Squares of differential operators for a quartic dispersion

(a) On the line, with p = −i d/dx, let H = p⁴ + 4px²p + 4x⁴ − 2x². Enclose E₀, the infimum of ⟨H⟩.
(b) As in (a), with H = p⁴ + 4px²p + 4x⁴ − 4x².
(c) As in (a), with H = p⁴ + 4px²p + 4x⁴ − 6x².

Bounds are rounded outwards (lower ones down, upper ones up). Gaps and percentages come from the rounded numbers as printed.

(a) H is real, so take ψ real. Products are reduced by parts: ∫fψψ′ = −½∫f′ψ², ∫fψ′ψ″ = −½∫f′ψ′² and ∫fψψ″ = ∫(½f″ψ² − fψ′²).

The squares
  ‖ψ″ − 2x²ψ + (3/2)ψ‖² = ⟨p⁴ + 4px²p − 3p² + 4x⁴ − 6x² − 7/4⟩
  3‖ψ′ + (9/8)xψ‖² = ⟨3p² + (243/64)x² − 27/8⟩
  (13/64)‖xψ‖² = ⟨(13/64)x²⟩
add up to ⟨H − 41/8⟩, so E₀ ≥ 41/8 = 5.125.

The state e^(−2x²/3) has ⟨p⁴⟩ = 4/3, ⟨px²p⟩ = 3/4, ⟨x⁴⟩ = 27/64 and ⟨x²⟩ = 3/8, so E₀ ≤ 4/3 + 3 + 27/16 − 3/4 = 253/48 < 5.2709.

So 5.1250 ≤ E₀ ≤ 5.2709, a gap of 4.1% of the height above the least value of H's Weyl symbol (3.52). Numerically (uncertified) E₀ ≈ 5.27075. On the same scale the lower bound misses it by 4.1%, and the upper by 0.0043%.

(b) The squares
  ‖ψ″ − 2x²ψ + (13/8)ψ‖² = ⟨p⁴ + 4px²p − (13/4)p² + 4x⁴ − (13/2)x² − 87/64⟩
  (13/4)‖ψ′ + (11/13)xψ‖² = ⟨(13/4)p² + (121/52)x² − 11/4⟩
  (9/52)‖xψ‖² = ⟨(9/52)x²⟩
add up to ⟨H − 263/64⟩, so E₀ ≥ 263/64 > 4.1093.

Mixing xψ′ into the squares does better:
  ‖ψ″ + 2x²ψ + (14/5)xψ′ + (6/5)ψ‖² = ⟨p⁴ + (96/25)px²p − (26/5)p² + 4x⁴ − 12x² + 52/25⟩
  (4/25)‖xψ′ + (1/4)ψ‖² = ⟨(4/25)px²p − 3/100⟩
  (26/5)‖ψ′ + (16/13)xψ‖² = ⟨(26/5)p² + (512/65)x² − 32/5⟩
  (8/65)‖xψ‖² = ⟨(8/65)x²⟩
These add up to ⟨H − 87/20⟩, so E₀ ≥ 87/20 = 4.35.

The state e^(−5x²/8) has ⟨p⁴⟩ = 75/64, ⟨px²p⟩ = 3/4, ⟨x⁴⟩ = 12/25 and ⟨x²⟩ = 2/5, so E₀ ≤ 75/64 + 3 + 48/25 − 8/5 = 7187/1600 < 4.4919.

So 4.3500 ≤ E₀ ≤ 4.4919, a gap of 4.1% of the height above the least value of H's Weyl symbol (3.49). Numerically (uncertified) E₀ ≈ 4.49117. On the same scale the lower bounds 4.1093 and 4.3500 miss it by 11% and 4.0%, and the upper by 0.021%.

(c) The squares
  ‖ψ″ − 2x²ψ + (19/10)ψ‖² = ⟨p⁴ + 4px²p − (19/5)p² + 4x⁴ − (38/5)x² − 39/100⟩
  (19/5)‖ψ′ + (12/19)xψ‖² = ⟨(19/5)p² + (144/95)x² − 12/5⟩
  (8/95)‖xψ‖² = ⟨(8/95)x²⟩
add up to ⟨H − 279/100⟩, so E₀ ≥ 279/100 = 2.79.

Mixing xψ′ into the squares does better:
  ‖ψ″ + 2x²ψ + (113/40)xψ′ + (11/10)ψ‖² = ⟨p⁴ + (6369/1600)px²p − (201/40)p² + 4x⁴ − (251/20)x² + 841/400⟩
  (31/1600)‖xψ′ + (28/31)ψ‖² = ⟨(31/1600)px²p − 21/12400⟩
  (201/40)‖ψ′ + (229/201)xψ‖² = ⟨(201/40)p² + (52441/8040)x² − 229/40⟩
  (221/8040)‖xψ‖² = ⟨(221/8040)x²⟩
These add up to ⟨H − 2247/620⟩, so E₀ ≥ 2247/620 > 3.624.

The state e^(−3x²/5) has ⟨p⁴⟩ = 27/25, ⟨px²p⟩ = 3/4, ⟨x⁴⟩ = 25/48 and ⟨x²⟩ = 5/12, so E₀ ≤ 27/25 + 3 + 25/12 − 5/2 = 1099/300 < 3.664.

So 3.624 ≤ E₀ ≤ 3.664, a gap of 1.0% of the height above the least value of H's Weyl symbol (3.90). Numerically (uncertified) E₀ ≈ 3.6501. On the same scale the lower bounds 2.790 and 3.624 miss it by 22% and 0.67%, and the upper by 0.36%.